Sums of squares for the compass chain in a field

Each cell n ∈ ℤ has two spins ½, with Pauli matrices (Xₙ, Yₙ, Zₙ) and (X′ₙ, Y′ₙ, Z′ₙ), and

H = Σₙ [−XₙX′ₙ − 0.5 Z′ₙZₙ₊₁ − Zₙ − Z′ₙ].

Bound the ground-state energy per cell, e, by writing H as a constant plus squares.

Bounds are rounded outwards (lower ones down, upper ones up), but values after ≈ are rounded to the nearest. Gaps come from the printed numbers.

Term by term, e ≥ −3.5. Anticommuting terms do better: (−X₁X′₁ − Z′₁)² = 2, which leaves −Z₁ and −0.5Z′₁Z₂, so e ≥ −1 − √2 − 0.5 ≥ −2.915.

A square A†A has a nonnegative mean, and a Pauli string's lies in [−1, 1]. Write ≃ for equality once summed over translates.
A = 6 − 2Z₁ − 2Z′₁ − 2X₁X′₁ − Z′₁Z₂ has A†A = 49 − 24Z₁ − 24Z′₁ + 4Z₂ − 24X₁X′₁ + 8Z₁Z′₁ − 12Z′₁Z₂ + 4Z₁Z′₁Z₂ ≃ 49 − 20Z₁ − 24Z′₁ − 24X₁X′₁ + 8Z₁Z′₁ − 12Z′₁Z₂ + 4Z₁Z′₁Z₂.
The summand of H is then ≃ (1/24) A†A − 49/24 − (1/6) Z₁ − (1/3) Z₁Z′₁ − (1/6) Z₁Z′₁Z₂, so e ≥ −49/24 − 1/6 − 1/3 − 1/6 = −65/24 ≈ −2.7083.

A better choice:
B = 12 − 11Z₁ − 4X₁X′₁ has B†B = 281 − 264Z₁ − 96X₁X′₁.
C = 12 − 8Z′₁ − 4X₁X′₁ − 4Z′₁Z₂ + iY₂X′₂ has C†C = 241 − 192Z′₁ + 64Z₂ − 96X₁X′₁ − 96Z′₁Z₂ − 8Z′₁X₂X′₂ ≃ 241 + 64Z₁ − 192Z′₁ − 96X₁X′₁ − 96Z′₁Z₂ − 8Z′₁X₂X′₂.
D = 6 − 2Z′₁Z₂ − 12X₂X′₂ − 11iY₂X′₂ has D†D = 305 − 264Z₂ − 24Z′₁Z₂ − 144X₂X′₂ + 44Z′₁X₂X′₂ ≃ 305 − 264Z₁ − 144X₁X′₁ − 24Z′₁Z₂ + 44Z′₁X₂X′₂.
The summand of H is then ≃ 0.00408 B†B + 0.00498 C†C + 0.00091 D†D − 2.62421 − 0.00136 Z₁ − 0.04384 Z′₁ + 0.0008 X₁X′₁ − 0.00008 Z′₁Z₂ − 0.0002 Z′₁X₂X′₂, so e ≥ −2.67049, after subtracting the sizes of the leftover strings.

Matrix-product states of bond dimension χ give e ≤ −2.663890 (χ = 2 to 32). From its unrounded means, the best has ⟨B†B⟩ = 0.174, ⟨C†C⟩ = 0.37 and ⟨D†D⟩ = 0.47. With their weights these contribute 0.00071 + 0.00184 + 0.00043 = 0.00298 to its excess of about 0.00660 over −2.67049, and the leftover strings the rest. The best product state found has −2.500000, which puts the correlation energy at about 0.163890. Gaps to −2.663890 below are fractions of that.

A semidefinite program finds the best squares built from all strings, of limited length, in a window of sites (ordered 1, 1′, 2, …), with leftover terms of H bounded by their size:

most factors | most sites spanned | window | strings | e ≥ | gap | time
1 | 1 | 4 | 13 | −2.737 | 45% | 0.02 s
1 | 1 | 12 | 37 | −2.737 | 45% | 0.02 s
2 | 2 | 4 | 40 | −2.66425 | 0.22% | 0.03 s
2 | 2 | 10 | 112 | −2.663941 | 0.031% | 0.09 s
2 | 3 | 6 | 100 | −2.663898 | 0.0049% | 0.07 s
3 | 3 | 4 | 112 | −2.66425 | 0.22% | 0.06 s
3 | 3 | 6 | 208 | −2.663895 | 0.0031% | 0.2 s
2 | 3 | 10 | 184 | −2.663896 | 0.0037% | 0.1 s
3 | 3 | 8 | 304 | −2.663891 | 0.00061% | 0.3 s

So −2.663891 ≤ e ≤ −2.663890. The lower bound comes from the row (3, 3, 8), by a separate certificate that is not printed.

uncertified mean | best row's optimum | trial state
XₙX′ₙ | 0.322 | 0.322
Z′ₙZₙ₊₁ | 0.897 | 0.897
Zₙ | 0.947 | 0.947
Z′ₙ | 0.947 | 0.947
Z′ₙXₙ₊₁X′ₙ₊₁ | 0.302 | 0.302